Onsager's bound for 23 line charges in a round harmonic trap

23 classical line charges (or point vortices) move in a plane: 20 of kind A (charge q = 1) and 3 of kind B (charge q = 3). A pair at distance r has the energy −qq′ ln r, and the trap gives each particle qρ²/2, where ρ is its distance from the centre. Enclose the lowest energy E₀.

Bounds are rounded outwards (lower ones down, upper ones up). Gaps come from the printed bounds.

Onsager's idea is to smear each charge over a disc of radius a. By Newton's theorem that can only lower the repulsions, and it adds the self-energy q²(1/8 − ½ ln a). The result is a charged fluid, whose energy is convex in its density, so it can't lie below the fluid's equilibrium.

The fluid. A layer that encloses the charge y balances at ρ² = y, and adds (y/2)(1 − ln y) per unit charge, whose integral is y²(3/8 − ¼ ln y). Here y runs from 0 to 29, so ρ runs from 0 to 5.3852 and the energy is −392.5989.

Smearing also raises a particle's trap energy by (1/4)qa². The two costs are least at a² = q, when the disc has the fluid's density, and then total q²(3/8 − ½ ln a). The table uses the unrounded a.
kind | a | cost each | cost in all
A | 1 | 0.375 | 7.5000
B | 1.7321 | 0.903122 | 2.7094
Subtracting 10.2094 gives E₀ ≥ −402.809.

The best of 300 numerical descents gives −402.809 ≤ E₀ ≤ −402.642. Its particles lie at these ρ:
kind | fluid | crystal | 2a | median distance to the nearest particle of any kind
A | 0.00–5.39 | 3 at 1.09–1.36, 5 at 2.71–2.89, 12 at 4.43–4.65 | 2.00 | 1.79
B | 0.00–5.39 | 1 at 2.18, 2 at 3.84–3.86 | 3.46 | 2.44

Overlapping discs account for 10.7% of the gap (uncertified, from unrounded values): 26 AA pairs within 2.00, the closest at 1.71 (4.9%) and 17 AB pairs within 2.73, the closest at 2.43 (5.8%). The rest is the smeared crystal's energy above the fluid's. Relative to Σq² = 47, the gap is 0.36%. Other shapes, each at its best size, do no better:
smearing | lower bound | gap
hollow rings | −405.08 | 5.2%
Gaussian clouds | −403.72 | 2.3%
discs of one radius, 1.273 | −404.56 | 4.1%